CH₃ torsion in (E)-crotonic acid: the A–E splitting

The CH₃ group of (E)-crotonic acid (SMILES C/C=C/C(=O)O), with the dihedrals O(terminal)–C–C–C near 0° and O–C–O–H near 0°, turns about its C–C bond. In cm⁻¹, on 2π-periodic functions,

H = −5.61 d²/dφ² + V, V = 661(1 − cos 3φ)/2 − 7(1 − cos 6φ)/2.

V was fitted to MP2/def2-TZVP energies along a relaxed scan, and F = 5.61 comes from the reduced moment of inertia; the rounded numbers define H.

H mixes the waves exp(imφ) only within a class of m modulo 3. Let E_A and E_E be the lowest levels for m ≡ 0 and m ≡ 1, and bound δ = E_E − E_A. All claims are about this model, not about experiment.

Bounds, including derived ones, are rounded outwards (lower ones down, upper ones up). Widths, ratios and the difference of two Ritz values come from the printed numbers.

With c = cos 3φ, V = 323.5 − 330.5c + 7c² ≥ 0. The positive function exp(bc) has local energy Hψ/ψ = V + 50.49(bc − b²(1 − c²)). At b = 1.65 that is 186.041 − 247.1915c + 144.459c², least at c = 0.856, so by Barta's inequality both levels are at least 80.29.

In plane waves the diagonal is 5.61m² + 327, and m is coupled to m ± 3 by −165.25 and to m ± 6 by 1.75. For E_E keep the 5 waves m = −5, −2, 1, 4, 7, whose diagonal entries are 467.25, 349.44, 332.61, 416.76, 601.89. The lowest eigenvector of this block is about (0.250, 0.577, 0.659, 0.394, 0.125), and gives E_E ≤ 90.27.

Since V ≥ 0 and E_E ≤ 90.3, on the omitted waves H − E_E is at least the diagonal matrix 5.61m² − 90.3, which is 268.74 at m = −8, 470.7 at m = 10, 588.51 at m = −11 and 857.79 at m = 13, and larger beyond. Eliminating them (a Schur complement) therefore takes at most Σₘ H_am H_mb/(5.61m² − 90.3) from the block, as a matrix in a and b. The corners lose 165.25²/268.74 + 1.75²/588.51 = 101.62 at m = −5 and 165.25²/470.7 + 1.75²/857.79 = 58.018 at m = 7; the off-diagonal entries beside them lose −1.08 and −0.614, and the diagonal loses 0.0114 at m = −2 and 0.00651 at m = 4. With 81.19 subtracted from its diagonal, the lowered block has the positive pivots 284.4, 173.5, 95.92, 56.53, 0.39. So E_E ≥ 81.19.

Keeping more waves of least |m| in each class gives:

waves | E_A | E_E | δ | width/final δ | time
1 | ≤ 327.0 | ≤ 332.7 | no bound | – | 2 ms
3 | [−76, 118] | [−1139, 122] | [−1257, 198] | 1700000 | 8 ms
5 | [83.76, 89.25] | [81.19, 90.27] | [−9, 7] | 19000 | 20 ms
7 | [86.44, 86.60] | [86.38, 86.68] | [−0.22, 0.24] | 540 | 30 ms
9 | [86.4912, 86.4934] | [86.4913, 86.4963] | [−0.0021, 0.0051] | 8.4 | 50 ms
11 | [86.491688, 86.491703] | [86.492539, 86.492582] | [0.000836, 0.000894] | 0.068 | 70 ms
13 | [86.491690969, 86.491691019] | [86.49254700, 86.49254718] | [0.00085598, 0.00085622] | 0.00028 | 90 ms
15 | [86.4916909755, 86.4916909757] | [86.4925470232, 86.4925470237] | [0.0008560475, 0.0008560482] | 8.2×10⁻⁷ | 100 ms

With 1 wave the omitted floor, 50.49 at |m| = 3, is not above the rounded upper bound 327, so E_A has no Schur bound. Barta's bound misses E_A by 6.2, or 7200 times δ, and the Schur bound overtakes it with 5 waves. The two levels' brackets separate with 11 waves. The difference of two Ritz values is no bound: with 9 waves it is 0.0029. For (E)-crotonic acid the splitting is 25.663 to 25.664 MHz, 0.000153 of the free rotor's value 5.61 cm⁻¹.

Changing one thing at a time:

change | waves | E_A | δ | lower end/0.0008560475
CD₃ (F = 2.97) | 19 | [63.530, 63.531] | [3.420×10⁻⁶, 3.421×10⁻⁶] | 0.00400
CT₃ (F = 2.09) | 21 | [53.504, 53.505] | [7.102×10⁻⁸, 7.103×10⁻⁸] | 8.30×10⁻⁵
cos 6φ term dropped | 15 | [88.063, 88.064] | [0.000807675, 0.000807677] | 0.943
coefficient 661 lowered to 560 | 13 | [79.105, 79.106] | [0.002380, 0.002381] | 2.78
coefficient 661 raised to 760 | 15 | [93.188, 93.189] | [0.0003349, 0.0003350] | 0.391

Without the term in cos 6φ H is Mathieu's operator with q = 661/50.49 ≈ 13.0917. The deep-well formula 302.94·√(2/π)·q^(3/4)·exp(−4√q) gives 0.0008620, which is 1.07 times the certified 0.000807675.

Gaps and ratios use the printed bounds unless stated. Intermediate decimals and uncertified values are each rounded from full precision. The final splitting is the row with 15 waves.